Ground-state bootstrap of coupled anharmonic modes

On the whole of ℝ², with ħ = 1, H = ½(p_x² + p_y²) + V and
  V = 0.5x² + 0.1x⁴ + 0.5y² + 0.1y⁴ + 0.5x²y² + 0.5xy².
Bound the ground energy E₀ on both sides.

Bounds, including derived ones, are rounded outwards (lower ones down, upper ones up). Widths, growth factors and percentages come from the printed numbers, and keep two significant digits.

The ground state is invariant under y → −y. The partial derivatives of V are
  V_x = 0.4x³ + xy² + 0.5y² + x
  V_y = x²y + 0.4y³ + xy + y
Stationarity, ⟨[H, O]⟩ = 0, gives
  O = xp_x: ⟨p_x²⟩ = 0.4⟨x⁴⟩ + ⟨x²y²⟩ + 0.5⟨xy²⟩ + ⟨x²⟩
  O = yp_y: ⟨p_y²⟩ = ⟨x²y²⟩ + 0.4⟨y⁴⟩ + ⟨xy²⟩ + ⟨y²⟩
  O = p_x: 0.4⟨x³⟩ + ⟨xy²⟩ + 0.5⟨y²⟩ + ⟨x⟩ = 0
So E₀ = ⟨ε⟩, with ε = 0.3x⁴ + 1.5x²y² + 0.3y⁴ + 1.25xy² + x² + y².

Every state has ⟨O†O⟩ ≥ 0, and the ground state also has ⟨O†[H, O]⟩ ≥ 0, as O cannot lower its energy. For O = ∂_x + W, with a polynomial W, these are ⟨P⟩ ≥ 0 and ⟨N⟩ ≥ 0, where
  P = xV_x + W² − W_x, N = ½V_xx − 2WV_x + 0.5|∇W|², and likewise in the other variables.

From below:
  O = ∂_x + 0.17 + 1.2x − 0.04x² − 0.04y²: P₁ = 0.4016x⁴ + 1.0032x²y² + 0.0016y⁴ − 0.096x³ + 0.404xy² + 2.4264x² − 0.0136y² + 0.488x − 1.1711
  O = ∂_y + 1.2y + 0.39xy: P₂ = 1.1521x²y² + 0.4y⁴ + 1.936xy² + 2.44y² − 0.39x − 1.2
  ε − 0.5P₁ − 0.5P₂ = 0.0992x⁴ + 0.42235x²y² + 0.0992y⁴ + 0.048x³ + 0.08xy² − 0.2132x² − 0.2132y² − 0.049x + 1.18555
This equals 1.056 + Σ vᵀGv, where the positive pivots of G's Gaussian elimination show that it is a sum of squares:
  v = (y², x², x, 1), G = [0.0992, 0.096175, 0.022, −0.10955; 0.096175, 0.0992, 0.024, −0.11; 0.022, 0.024, 0.0068, −0.0245; −0.10955, −0.11, −0.0245, 0.12955], pivots ≈ 0.099, 0.0060, 7.2×10⁻⁴, 0.0031
  v = (xy, y), G = [0.23, 0.018; 0.018, 0.0059], pivots ≈ 0.23, 0.0045
Hence E₀ ≥ 1.056.

From above:
  O = ∂_x + 1.5x: N₃ = −1.2x⁴ − 3x²y² − 1.5xy² − 2.4x² + 0.5y² + 1.625
  O = ∂_y + 1.5y: N₄ = −3x²y² − 1.2y⁴ − 3xy² + 0.5x² − 2.4y² + 0.5x + 1.625
  −ε − 0.4N₃ − 0.4N₄ + 0.1V_x = 0.18x⁴ + 0.9x²y² + 0.18y⁴ + 0.04x³ + 0.65xy² − 0.24x² − 0.19y² − 0.1x − 1.3
This equals −1.45 + Σ vᵀGv:
  v = (y², x², x, 1), G = [0.18, 0.1305, 0.07, −0.1505; 0.1305, 0.18, 0.02, −0.142; 0.07, 0.02, 0.044, −0.05; −0.1505, −0.142, −0.05, 0.15], pivots ≈ 0.18, 0.085, 0.0057, 0.0096
  v = (xy, y), G = [0.639, 0.255; 0.255, 0.111], pivots ≈ 0.64, 0.0092
Hence E₀ ≤ 1.45.

Give weight 1 to x and y and weight 2 to each momentum. Both conditions, for all O up to a total weight, and stationarity, for products of two such O, form a semidefinite program in the moments. Its least and greatest ⟨H⟩ bound E₀, and its duals are checked exactly. The width between the bounds is relative to the zero-point energy, E₀ − min V ≈ 1.18.

constraints | free moments | lower | upper | width | seconds
⟨V⟩ with position moments only | 8 | −0.0001 | none | — | 0.02
weight 2, without ⟨O†[H, O]⟩ ≥ 0 | 7 | 1.073 | none | — | 0.02
weight 2 (8 operators) | 10 | 1.073 | 1.370 | 0.25 | 0.03
weight 3 (16 operators) | 20 | 1.17786 | 1.1855 | 0.0065 | 0.06
weight 4 (30 operators) | 30 | 1.1786476 | 1.178708 | 5.1×10⁻⁵ | 0.1
weight 5 (50 operators) | 48 | 1.17864967 | 1.17864971 | 3.4×10⁻⁸ | 0.5

Trial states give E₀ ≤ 1.1850 (Hartree product) and E₀ ≤ 1.17864969 (44 oscillator states a variable). The bootstrap's upper bound passes the first at weight 4.

With constraints left out at weight 4, each bound's distance from the opposite end of the best interval, [1.17864967, 1.17864969], grows by the factor in brackets:

restriction | lower | upper
no product of two momenta | 1.178633 (×8.0) | 1.178739 (×1.5)
⟨O†O⟩ only without momenta | 1.079 (×48000) | 1.192 (×230)
⟨O†[H, O]⟩ ≥ 0 only to weight 3, stationarity kept | 1.17816 (×230) | 1.1855 (×120)
⟨O†O⟩ only to weight 3 | 1.17833 (×150) | 1.1801 (×25)
no O of weight 4 acts on y | 1.17843 (×110) | 1.1839 (×90)

The same constraints bound other means. The further columns are uncertified.

mean of | certified at weight 4 | a loose optimum at weight 2, without ⟨O†[H, O]⟩ ≥ 0 | Hartree product state
x | [−0.09770, −0.09761] | −0.11 | −0.11
x² | [0.38495, 0.38510] | 0.44 | 0.38
y² | [0.38813, 0.38831] | 0.45 | 0.38
x²y² | [0.14253, 0.14278] | 0.0058 | 0.15
x⁴ | [0.42876, 0.42905] | 0.41 | 0.42
p_x² | [0.67160, 0.67169] | 0.58 | 0.68

The covariance of x² and y² is in [−0.00701, −0.00663], so they are anticorrelated. O = y − 0.11xy − 0.05x²y − 0.02y³ has zero mean, ⟨O[H, O]⟩ ≤ 0.4739 and ⟨O²⟩ ≥ 0.3702, so E₁ − E₀ ≤ 1.281 (diagonalization gives 1.279). A Gaussian with variances 0.37 and 0.38, centred at (−0.1, 0), gives E₀ ≤ 1.18661, above the best upper bound by 0.67% of the zero-point energy.